A moment bootstrap for the t–J model on the dimerized chain at n = 7/8

Spin-½ electrons move on an infinite one-dimensional lattice with sites A and B in each cell, and the operators c are projected so that no site is doubly occupied. Each cell's bonds, with the far end's cell offset in brackets, are of two types:
  α (strong): A–B, with t = 1, J = 1
  β (weak): B–A(1), with t = 0.8, J = 0.64
Each site has two bonds.

  H = Σ_bonds [−t T_ij + J(S_i·S_j − (1/4) n_i n_j)],

with T_ij = Σ_σ (c†_iσ c_jσ + h.c.), n_i = n_i↑ + n_i↓ and S_i the spin at i. There are n = 7/8 electrons per site, or 7/4 per cell, and e is the ground-state energy per site. Which families of operators raise the lower bound on e most?

Bounds on e are rounded outwards (lower ones down, upper ones up), and a tiny safety margin can shift even round values. Gaps and percentages come from the rounded bounds.

For any operators O_a, the matrix ⟨O_a† O_b⟩ is positive semidefinite. The expectation values (moments) of a ground state averaged over the symmetries of H obey this. So the least energy of all symmetric moments that do, and that have the given density, is a lower bound, which a sum of squares certifies. Sites are named by position, so B1 is site B of cell 1. The equation of motion
  [c↑(A1), H] = −0.8 c↑(B0) − c↑(B1) − 0.16 n(B0) c↑(A1) + 0.32(S(B0)·σ c(A1))↑ + 0.4 n(A1) c↑(B0) − 0.8(S(A1)·σ c(B0))↑ − 0.25 n(B1) c↑(A1) + 0.5(S(B1)·σ c(A1))↑ + 0.5 n(A1) c↑(B1) − (S(A1)·σ c(B1))↑
suggests which O to try, with σ the Pauli matrices.

Positive density matrices on single bonds, kept throughout, give e ≥ −0.8401. At that optimum the amplitudes g = ⟨c†_i↑ c_j↑⟩ around a site have Σg² = 2 × 0.063² ≈ 0.008, within Pauli's limit ⟨n↑⟩(1 − ⟨n↑⟩) = 0.438 × 0.562 ≈ 0.246. Operators are taken from windows: those of radius 0 to 13, counted in bonds, around the sites A0 B0 A1 B1 A2 B2 hold 6, 8, 10, 12, …, 30 and 32 sites. Taking as O every c_i and c†_i in the largest window gains nothing at this precision. That optimum has Σg² = 2 × 0.063² ≈ 0.008. The site is empty, spin up or spin down with probabilities 0.125, 0.4375 and 0.4375, and Cauchy–Schwarz limits Σg² to 0.125 × 0.4375 ≈ 0.055.

Upper bounds come from trial states. Uncorrelated sites, filled at random, have energy about −0.1570. A Fermi sea with one fixed spin direction on each site in a quadrupled cell (a net spin of 0.06 per site, densities that differ by up to 0.57 on equivalent sites) gives e ≤ −0.4453. Matrix-product states of bond dimension 16, 40 and 100 give e ≤ −0.6640, −0.6649 and −0.6651. A gap is the distance from a lower bound to −0.6651, relative to the energy −0.1570 + 0.6651 = 0.5081 gained over the uncorrelated sites.

Each round now tries every remaining family and keeps the best. One-site operators fill the window of radius 7, and the others that of radius 6, which has 17 bonds. Here a pair i, j is a bond; a triple i, j, k is any three connected sites; l is two bonds from i; ñ_i = n_i − 2/3. Adjoints and all spin components are included. The 5-site ρ is the density matrix of the sites A0 B0 A1 B1 A2. A ground state also has ⟨[H, O]⟩ = 0, which is tried for number-conserving O of low degree whose equation needs no new moments. Trials above a size limit were skipped. Each entry is the rise of the rounded lower bound, in percent of the distance 0.1750 from −0.8401 to the upper bound, and 0 stands for anything under 0.05.
family | new moments at first | round 1 | round 2 | round 3
{n_i, S_i, c†_i c_j} | 208 | 0.6 | 0.2 | 0
c_i c_j | 46 | 0 | 0 | 0
ñ_i c_j | 164 | 0 | 0.3 | 0.3
S_i c_j | 238 | 73.0 | 4.6 | kept
S_i S_j | 68 | 50.9 | 0 | 0
c†_i c_j c_k | 924 | 0 | 0.7 | not tried
ñ_i ñ_j c_k | 294 | 0 | 0.5 | 0.5
c†_i c_l | 87 | 0 | 0 | 0
ñ_i c_l | 159 | 0 | 0.2 | 0.2
S_i S_l | 67 | 0 | 0 | 0
5-site ρ | 511 | 88.1 | kept | kept
⟨[H, O]⟩ = 0 | 0 | no equations | 1.8 | 0.2
Once 5-site ρ is in, the gain from ⟨[H, O]⟩ = 0 grows from 0% to 1.8%. Once 5-site ρ is in, the gain from c†_i c_j c_k grows from 0% to 0.7%. Most of what S_i c_j offered in round 1 is also supplied by 5-site ρ. Most of what S_i S_j offered in round 1 is also supplied by 5-site ρ.

In the ladder each row adds to those above it. The last columns are some uncertified means at one optimum. Sums and limits use their unrounded values.
added | moments | largest matrix | seconds for this solve alone | lower bound | gap | T_ij on α | S_i·S_j on α | T_ij on β | S_i·S_j on β | Σg² | its Cauchy–Schwarz limit
bonds only | 7 | 2 | <0.1 | −0.8401 | 34% | 0.250 | −0.563 | 0.250 | −0.563 | 0.008 | 0.055
c_i | 51 | 32 | <0.1 | −0.8401 | 34% | 0.250 | −0.563 | 0.250 | −0.563 | 0.008 | 0.055
5-site ρ | 562 | 32 | 0.5 | −0.6859 | 4.1% | 0.247 | −0.449 | 0.245 | −0.270 | 0.008 | 0.055
S_i c_j | 766 | 66 | 1 | −0.6779 | 2.5% | 0.245 | −0.455 | 0.237 | −0.248 | 0.007 | 0.055
ñ_i ñ_j c_k | 1165 | 114 | 2 | −0.6770 | 2.3% | 0.244 | −0.457 | 0.236 | −0.245 | 0.007 | 0.055
A spin with two neighbours has Σ_j S_i·S_j ≥ −1. In the row 'c_i', a site holds a spin with probability 0.875, which allows −0.875, yet the sum is −1.125. The later rows respect this to 0.01.

From the bound −0.6770 after round 3, leaving out 5-site ρ costs 0.0302; c_i costs 0.0084; S_i c_j costs 0.0081; ñ_i ñ_j c_k costs 0.0009.

The gap 0.0119 of the best bound splits among the terms of H by the difference of their uncertified means:
term | coefficient per site | mean in the bound | in the best trial state | part of the gap
T_ij on α bonds | −0.5 | 0.24431 | 0.24200 | 0.0012
S_i·S_j on α bonds | 0.5 | −0.45653 | −0.47328 | −0.0084
n_i n_j on α bonds | −0.125 | 0.75035 | 0.75204 | −0.0002
T_ij on β bonds | −0.4 | 0.23602 | 0.22819 | 0.0031
S_i·S_j on β bonds | 0.32 | −0.24475 | −0.19382 | 0.0163
n_i n_j on β bonds | −0.08 | 0.75033 | 0.75215 | −0.0001

Result: −0.6770 ≤ e ≤ −0.6651, a gap of 2.3%. The best mean-field energy found, −0.4453, is too high by 0.2198 to 0.2317.